Ising model on the kagome bilayer, with J₁, J₁′, J₂, W and h

The infinite kagome bilayer consists of the integer points (x, y, z) with z = 0 or 1, and x and y not both even, with metric R² = x² + xy + y² + z². Each site has a spin σ = ±1, and H = Σ J σᵢσⱼ + Σ W σᵢσⱼσₖ − Σ h σᵢ, counting each pair once, with couplings labelled by symmetry class. W acts on every image of the right triangle (1,0,0), (0,1,0), (1,0,1) (4 per site).

class | R² | example | pairs per site
1 | 1 | (1,0,0) to (0,1,0), Δz = 0 | 2
1′ | 1 | (1,0,0) to (1,0,1), Δz = ±1 | 1/2
2 | 2 | (0,1,0) to (1,0,1) | 2

Bound the ground-state energy per site, E₀, for (J₁, J₁′, J₂, W, h) = (4, −2, 2, −1, 1), (4, 1, −1, 1, 5) and (4, 2, 4, 1, 5).

With spatial averages M = ⟨σ⟩, C = ⟨σᵢσⱼ⟩ and T = ⟨σᵢσⱼσₖ⟩, the energy per site is E = 2J₁C₁ + (1/2)J₁′C₁′ + 2J₂C₂ + 4WT − hM. An inequality that holds in every state of a small cluster can be averaged over all the cluster's symmetry images. That makes it a linear constraint on these moments in any configuration, periodic or not. Below, a, b, c, … are the values on a cluster's sites, in order, and brackets give the classes of their pairs. Each step adds a constraint that the last optimum violates, and minimizes E again. The steps were picked from a wider search, with the final certificate known.

For (4, −2, 2, −1, 1), E = −M + 8C₁ − C₁′ + 4C₂ − 4T. Term by term, E ≥ −18 at the moments (M, C₁, C₁′, C₂, T) = (1, −1, 1, −1, 1).
On the pair a (1,0,0), b (0,1,0) [in class 1], L₁ = ⟨(1−a)(1−b)⟩ = 1 − 2M + C₁ ≥ 0. It was −2 at the last optimum; now linear programming gives E ≥ −17 at (0, −1, 1, −1, 1).
On the equilateral triangle a (1,0,0), b (0,1,0), c (1,1,0) [all pairs in class 1], ⟨(a+b+c)²⟩ = 3 + 6C₁ ≥ 1, as the sum is odd, so L₂ = 1 + 3C₁ ≥ 0. It was −2; now E ≥ −12 at (1/3, −1/3, 1, −1, 1).
On (0,1,0), (1,0,1) [in class 2], L₃ = ⟨(1−a)(1−b)⟩ = 1 − 2M + C₂ ≥ 0. It was −2/3; now E ≥ −35/3 at (0, −1/3, 1, −1, 1).
On (1,0,0), (0,1,0), (1,1,1) [ab in class 1; ac, bc in 2], (a+b+c)² ≥ 1 gives L₄ = 1 + C₁ + 2C₂ ≥ 0. It was −4/3; now E ≥ −28/3 at (1/3, −1/3, 1, −1/3, 1).
On (1,0,0), (0,1,0), (1,0,1) [ab in 1; ac in 1′; bc in 2; abc in T], L₅ = ⟨(1−a)(1+b)(1+c)⟩ = 1 + M − C₁ − C₁′ + C₂ − T ≥ 0. It was −2/3; now E ≥ −26/3 at (1/3, −1/3, 1/3, −1/3, 1).
On the sites of L₅, L₆ = ⟨(1−a)(1−b)(1−c)⟩ = 1 − 3M + C₁ + C₁′ + C₂ − T ≥ 0. It was −4/3; now E ≥ −22/3 at (−1/3, −1/3, −1/3, −1/3, 1).
On the tetrahedron a (1,0,0), b (0,1,0), c (1,1,0), d (1,0,1), add these lines, whose means follow the arrows:
  b + c → 2M
  2bc + ab + ac → 4C₁
  bd + cd → 2C₂
  −(abd + acd) → −2T
Over 2⁴ states the least sum is −2, so L₇ = 1 + M + 2C₁ + C₂ − T ≥ 0. It was −4/3; now E ≥ −20/3 at (1/3, −1/3, 1, −1/3, 1/3).
The certificate is E + 20/3 = (8/3)L₂ + (9/4)L₅ + (5/4)L₆ + (1/2)L₇, in which no term is negative. From above, a search of periodic cells suggests σ = −1 only where x + y ≡ 0 mod 2 (6-site cell). Per cell 8 of 12, 0 of 3 and 8 of 12 pairs are antiparallel, which matches the optimum, so E₀ = −20/3.
Relative to the ordering energy (a uniformly random configuration’s energy minus this one’s), 20/3, the gap went 170%, 155%, 80%, 75%, 40%, 30%, 10%, 0, and dropping one constraint reopens it to 10% (L₇). Dropping just L₂, L₅ or L₆ costs nothing. For general couplings the multipliers are (4J₁ − 3J₁′ − 2J₂ + 4W + 2h)/6 on L₂, J₂ + 2W on L₄, (h − 2J₁′ − 4W)/4 on L₅, (h − 4W)/4 on L₆ and (J₁′ − 4W − h)/2 on L₇. Varying h alone, the proof holds for −4 ≤ h ≤ 2.

For (4, 1, −1, 1, 5), E = −5M + 8C₁ + (1/2)C₁′ − 2C₂ + 4T. With L₁ to L₇, E ≥ −65/6 at (1/3, −1/3, −1, 1, −1).
On (1,0,0), (1,0,1) [in class 1′], L₈ = ⟨(1−a)(1−b)⟩ = 1 − 2M + C₁′ ≥ 0. It was −2/3; now E ≥ −21/2 at (1/3, −1/3, −1/3, 1, −1).
On the sites of L₄, (a+b−c)² ≥ 1 gives L₉ = 1 + C₁ − 2C₂ ≥ 0. It was −4/3; now E ≥ −55/6 at (1/3, −1/3, −1/3, 1/3, −1).
On the sites of L₅, L₁₀ = ⟨(1−a)(1−b)(1+c)⟩ = 1 − M + C₁ − C₁′ − C₂ + T ≥ 0. It was −2/3; now E ≥ −149/18 at (1/9, −1/3, −7/9, 1/3, −1).
On the sites of L₅, L₁₁ = ⟨(1−a)(1+b)(1−c)⟩ = 1 − M − C₁ + C₁′ − C₂ + T ≥ 0. It was −8/9; now E ≥ −47/6 at (1/3, −1/3, −1/3, −1/3, −1).
On the sites of L₇, add:
  −(b + c) → −2M
  2bc + ab + ac → 4C₁
  bd + cd → 2C₂
  abd + acd → 2T
Over 2⁴ states the least sum is −2, so L₁₂ = 1 − M + 2C₁ + C₂ + T ≥ 0. It was −4/3; now E ≥ −13/2 at (1/3, −1/3, −1/3, 1/3, −1/3).
The certificate is E + 13/2 = (1/2)L₁ + 2L₂ + (5/4)L₁₀ + (7/4)L₁₁ + L₁₂. Take σ = −1 only at (1,0,0), (1,1,1), with periods (2,0,0), (0,2,0) (6-site cell). Per cell 8 of 12, 2 of 3 and 4 of 12 pairs are antiparallel, which matches the optimum, so E₀ = −13/2.
Relative to the ordering energy, 13/2, the gap went 67%, 62%, 41%, 27%, 21%, 0, and dropping one constraint reopens it to 7.7% (L₁₀), 8.8% (L₁₁) or 21% (L₁₂). Dropping just L₁ or L₂ costs nothing. As T = −1/3 − (1/2)L₁ − (1/6)L₂ + (1/4)L₁₀ + (1/4)L₁₁ + (1/2)L₁₂, any configuration within ε of E₀ has −1/3 − ε ≤ T ≤ −1/3 + (1/2)ε.

For (4, 2, 4, 1, 5), E = −5M + 8C₁ + C₁′ + 8C₂ + 4T. With L₁ to L₁₂, E ≥ −36/5 at (1/5, 1/5, −3/5, −3/5, −3/5).
On the tetrahedron a (1,0,0), b (0,1,0), c (1,0,1), d (1,1,1), add:
  −(b + d) → −2M
  ab + cd → 2C₁
  2bd + ad + bc → 4C₂
  abc + acd → 2T
Over 2⁴ states the least sum is −2, so L₁₃ = 1 − M + C₁ + 2C₂ + T ≥ 0. It was −4/5; now E ≥ −37/6 at (−1/6, −1/3, −1, −1/3, −1/6).
On a (1,0,0), b (0,1,0), c (1,1,0), d (1,0,1), e (0,1,1) [ab, ac, bc, de in 1; ad, be in 1′; ae, bd, cd, ce in 2], ⟨(a+b+c+d+e)²⟩ = 5 + 8C₁ + 4C₁′ + 8C₂ ≥ 1, so L₁₄ = 1 + 2C₁ + C₁′ + 2C₂ ≥ 0. It was −4/3; now E ≥ −47/9 at (2/9, −1/9, −5/9, −1/9, −4/9).
On a (1,0,0), b (0,1,0), c (1,1,0), d (1,0,1), e (0,1,1), f (1,1,1) [ab, ac, bc, de, df, ef in 1; ad, be, cf in 1′; ae, af, bd, bf, cd, ce in 2], ⟨(a+b+c+d+e+f−1)²⟩ = 7 − 12M + 12C₁ + 6C₁′ + 12C₂ ≥ 1, so L₁₅ = 1 − 2M + 2C₁ + C₁′ + 2C₂ ≥ 0. It was −4/9; now E ≥ −5 at (0, −1/3, 1/3, −1/3, 0).
The certificate is E + 5 = 2L₁₂ + 2L₁₃ + (1/2)L₁₄ + (1/2)L₁₅. Take σ = −1 only at (1,0,0), (0,1,0), (0,1,1), with periods (2,0,0), (0,2,0) (6-site cell). Per cell 8 of 12, 1 of 3 and 8 of 12 pairs are antiparallel, which matches the optimum, so E₀ = −5.
Relative to the ordering energy, 5, the gap went 44%, 23%, 4.4%, 0, and dropping one constraint reopens it to 16% (L₁₂), 43% (L₁₃), 13% (L₁₄) or 4.4% (L₁₅). For general couplings the multipliers are (2J₁ − 2J₁′ + 2J₂ − 12W)/3 on L₄, (4J₁ − J₁′ − 2J₂)/3 on L₁₂, (J₁′ + 2J₂ + 12W − 4J₁)/3 on L₁₃, (J₁′ + 4W − h)/2 on L₁₄ and (h − 4W)/2 on L₁₅. Varying W alone, the proof holds for 3/4 ≤ W ≤ 1. Below 3/4 the structure is beaten by σ = −1 only where x + y ≡ 0 mod 2 (6-site cell), with moments (1/3, −1/3, 1, −1/3, 1/3).

The searches whose results were kept took 0.5 s.